Zero-point isotope shift between ¹¹³In³¹P and ¹¹⁵In³¹P

The ³Π state of ¹¹³In³¹P, not rotating and with electron spin ignored, is modelled in cm⁻¹ on the whole line by

H = −1.359386 d²/dx² + V, V = 17140y² + 1700y⁴ − 300y⁵, y = 1 − e⁻ˣ < 1.

Here x = 1.4(r − 2.441) for a bond length r in Å, and the reduced mass 24.30579 u gives the kinetic coefficient K = 1.359386. V was fitted to CCSD(T)/def2-TZVPP energies from 2.22 to 2.85 Å (rms error 1 cm⁻¹ about its unrounded minimum) and made to keep a single well outside that range; the rounded numbers define H.

For ¹¹⁵In³¹P (reduced mass 24.3972 u) V is the same and K = 1.354293. With E(K) the lowest eigenvalue, bound Δ = E(1.359386) − E(1.354293), and the rms spread of r in ¹¹³In³¹P. All claims are about this model, not about experiment.

Bounds, including derived ones and any figure marked "at least", are rounded outwards (lower ones down, upper ones up). Percentages of Δ come from the printed bounds, and ⟨V⟩ is the printed upper bound less the kinetic energy.

Sturm's theorem gives V ≥ 17160y² − 0.06, a Morse curve, so at each K used below

E(K) ≥ √(17160K) − K/4 − 0.06.

This is 152.3321 for ¹¹³In³¹P and 152.0470 for ¹¹⁵In³¹P. The state exp(−px − be⁻ˣ) has kinetic energy Kp/2. For ¹¹³In³¹P, p = 111.9 and b = 112.4 give 76.057647 and ⟨V⟩ ≈ 76.346304, so E ≤ 152.403951, with energy variance 0.03715. For ¹¹⁵In³¹P, p = 112.1 and b = 112.6 give 75.908123 and ⟨V⟩ ≈ 76.210519, so E ≤ 152.118642, with energy variance 0.04043. From V ≥ 17200y² − 1, the next levels are at least 454.6 and 453.8. Temple's inequality subtracts 0.03715/302.20 and 0.04043/301.68, leaving the lower bounds 152.403827 and 152.118507.

Subtracting gives 0.21 ≤ Δ ≤ 0.36 with the Morse bound. But H is linear in K, so E(K) is concave, and the slope Δ/0.005093 lies between those of chords reaching a distance h further out on either side, to fictitious masses. Errors in E are then multiplied by 0.005093/h, while curvature costs more as h grows. With h = 0.05, the Morse formula gives E(1.409386) ≥ 155.1031 and E(1.304293) ≥ 149.2189, so

(155.1031 − 152.403951)/0.05 ≤ Δ/0.005093 ≤ (152.118642 − 149.2189)/0.05, or 0.274 ≤ Δ ≤ 0.296.

The table repeats this with three grades of bound on E, each also calculated at the fictitious masses. The last multiplies the trial state by a sextic in y (5 ms per mass), which gives [152.4039165, 152.4039166] and [152.1186026, 152.1186027] for the two real ones.

Δ from | Morse | Temple | Temple, 7 functions
subtraction | [0.21, 0.36] | [0.28518, 0.28545] | [0.2853138, 0.2853140]
h = 0.7 | [0.254, 0.338] | [0.255, 0.338] | [0.255, 0.338]
h = 0.2 | [0.273, 0.299] | [0.275, 0.298] | [0.275, 0.298]
h = 0.05 | [0.274, 0.296] | [0.2824, 0.2883] | [0.2824, 0.2883]
h = 0.01 | [0.247, 0.323] | [0.2844, 0.2862] | [0.2845, 0.2862]
h = 0.003 | [0.16, 0.41] | [0.2846, 0.2860] | [0.28488, 0.28575]

With the Morse bound, chords at h = 0.05 narrow the width from 53% of Δ to 7.7%. With Temple's, subtraction (0.095% of Δ) beats the best chords (0.49%, at h = 0.003). With 7 functions, subtraction (7.0×10⁻⁵% of Δ) beats the best chords (0.30%, at h = 0.003). The table's best ends give 0.2853138 ≤ Δ ≤ 0.2853140 cm⁻¹. The harmonic rule √17140·(√1.359386 − √1.354293) = 0.286210 is too high by at least 0.00089; less the Morse term 0.005093/4 it is 0.284937, too low by at least 0.00037.

The slope dE/dK is ⟨−d²/dx²⟩. Chords to K = 1.359386 ± 0.001, with 11 functions, put it between 55.957 and 55.979, so Heisenberg's inequality gives Var x ≥ 1/(4·55.979). In the other direction, the sum rule Σₙ(Eₙ − E₀)|x₀ₙ|² = 1.359386 gives Var x ≤ 1.359386/(E₁ − E₀). From V ≥ 17200y² − 1, E₂ ≥ 755, and Lehmann's method with 10 functions proves E₁ − E₀ ≥ 302.966. Dividing by the scale 1.4 Å⁻¹, the rms spread of r in ¹¹³In³¹P lies in [4.773, 4.785] pm. A grid solution has 4.779 pm, with 0.45% of the sum rule beyond n = 1 (both uncertified). The harmonic value 4.76639 pm is too low by at least 0.0066 pm.

Gaps and ratios use the printed bounds unless stated. Intermediate decimals and uncertified values are each rounded from full precision.